A characteristic polynomial for hard-core bosons on a bow tie

The bonds ⟨ij⟩ are 1–2, 1–3, 2–3, 3–4, 3–5, 4–5. N bosons, at most one to a site, have H = Σ [V nᵢnⱼ − t(bᵢ†bⱼ + bⱼ†bᵢ)]. Enclose the lowest eigenvalue E₀ for
  (a) N = 2; t = 1 on 1–2, 4–5 and 2 elsewhere; V = 3
  (b) N = 2; t = 1 on 1–2, 4–5 and 2 elsewhere; V = −1 on 1–2, 4–5 and 2 elsewhere
  (c) N = 2; t = 1 on 1–2, 4–5 and 2 elsewhere; V = −1 on 1–2, 4–5 and 4 elsewhere
  (d) N = 2; t = 2; V = 3

Bounds are rounded outwards (lower ones down, upper ones up). Percentages come from the rounded numbers as printed.

(a) No off-diagonal element is positive, so by Perron–Frobenius some ground state is nonnegative and has every symmetry. Up to the site permutations (1 4 2 5) and (1 2), the amplitudes (with their weights) are ψ₁ on 11000 (2), ψ₂ on 10100 (4), ψ₃ on 10010 (4). The weight w counts the configurations that share an amplitude. H is symmetric for the squared norm Σ wψ², and ⟨H⟩ = Σ wψ(Hψ)/Σ wψ². On the amplitudes, H acts as
  (Hψ)₁ = 3ψ₁ − 4ψ₂
  (Hψ)₂ = −2ψ₁ + 2ψ₂ − 4ψ₃
  (Hψ)₃ = −4ψ₂ − 2ψ₃
The sums of the principal minors, size by size, are 3 + 2 − 2 = 3; −2 − 6 − 20 = −28; −44. So q(x) = det(x − H) = x³ − 3x² − 28x + 44.

Expand about a whole number just below the spectrum: q(−5 + u) = u³ − 18u² + 77u − 16. The roots u are real because H is Hermitian, and positive because the signs alternate. With cₖ the coefficient of uᵏ, Σ 1/u = −c₁/c₀ and Σ 1/u² = (c₁² − 2c₀c₂)/c₀², and each sum exceeds the term of the lowest root. Σ 1/u = 77/16 gives E₀ ≥ −4.7923 (Newton's step), and Σ 1/u² = (77² − 2·16·18)/16² gives E₀ ≥ −5 + 16/√5353 ≥ −4.7814. The quotient of the sums is a weighted mean of the roots, so E₀ ≤ −5 + 77·16/5353 ≤ −4.7698. The trial state ψ = (1, 2, 3) has Hψ = (−5, −10, −14) and ⟨H⟩ = (−10 − 80 − 168)/(2 + 16 + 36) = −43/9 ≤ −4.7777.

Hence −4.7814 ≤ E₀ ≤ −4.7777, a gap of 0.077% of the trial energy's depth below the best unsymmetrized configuration (at 0). Numerically (uncertified) E₀ ≈ −4.78115, so the upper bound has 93% of the slack.

(b) Now
  (Hψ)₁ = −ψ₁ − 4ψ₂
  (Hψ)₂ = −2ψ₁ + ψ₂ − 4ψ₃
  (Hψ)₃ = −4ψ₂ − 2ψ₃
The minors add to −1 + 1 − 2 = −2; −9 + 2 − 18 = −25; 34. So q(x) = x³ + 2x² − 25x − 34.

Now q(−6 + u) = u³ − 16u² + 59u − 28. Σ 1/u = 59/28 gives E₀ ≥ −5.5255, and Σ 1/u² = (59² − 2·28·16)/28² gives E₀ ≥ −6 + 28/√2585 ≥ −5.4493. Their quotient gives E₀ ≤ −6 + 59·28/2585 ≤ −5.3609. The trial state ψ = (5, 6, 7) has Hψ = (−29, −32, −38) and ⟨H⟩ = (−290 − 768 − 1064)/(50 + 144 + 196) = −1061/195 ≤ −5.4410.

Hence −5.4493 ≤ E₀ ≤ −5.4410, a gap of 0.19% of the trial energy's depth below the best unsymmetrized configuration (at −1). Numerically E₀ ≈ −5.44470, so the lower bound has 55% of the slack.

(c) Now
  (Hψ)₁ = −ψ₁ − 4ψ₂
  (Hψ)₂ = −2ψ₁ + 3ψ₂ − 4ψ₃
  (Hψ)₃ = −4ψ₂ − 2ψ₃
The minors add to −1 + 3 − 2 = 0; −11 + 2 − 22 = −31; 38. So q(x) = x³ − 31x − 38.

Now q(−5 + u) = u³ − 15u² + 44u − 8. Σ 1/u = 11/2 gives E₀ ≥ −4.8182, and Σ 1/u² = (44² − 2·8·15)/8² gives E₀ ≥ −5 + 8/√1696 ≥ −4.8058. Their quotient gives E₀ ≤ −5 + 44·8/1696 ≤ −4.7924. The trial state ψ = (5, 5, 7) has Hψ = (−25, −23, −34) and ⟨H⟩ = (−250 − 460 − 952)/(50 + 100 + 196) = −831/173 ≤ −4.8034.

Hence −4.8058 ≤ E₀ ≤ −4.8034, a gap of 0.063% of the trial energy's depth below the best unsymmetrized configuration (at −1). Numerically E₀ ≈ −4.80545, so the upper bound has 85% of the slack.

(d) Now
  (Hψ)₁ = 3ψ₁ − 4ψ₂
  (Hψ)₂ = −2ψ₁ + ψ₂ − 4ψ₃
  (Hψ)₃ = −4ψ₂ − 4ψ₃
The minors add to 3 + 1 − 4 = 0; −5 − 12 − 20 = −37; −28. So q(x) = x³ − 37x + 28.

Now q(−7 + u) = u³ − 21u² + 110u − 56. Σ 1/u = 55/28 gives E₀ ≥ −6.4910, and Σ 1/u² = (110² − 2·56·21)/56² gives E₀ ≥ −7 + 56/√9748 ≥ −6.4329. Their quotient gives E₀ ≤ −7 + 110·56/9748 ≤ −6.3680. The trial state ψ = (2, 5, 8) has Hψ = (−14, −31, −52) and ⟨H⟩ = (−56 − 620 − 1664)/(8 + 100 + 256) = −45/7 ≤ −6.4285.

Hence −6.4329 ≤ E₀ ≤ −6.4285, a gap of 0.068% of the trial energy's depth below the best unsymmetrized configuration (at 0). Numerically E₀ ≈ −6.43072, so the upper bound has 50% of the slack.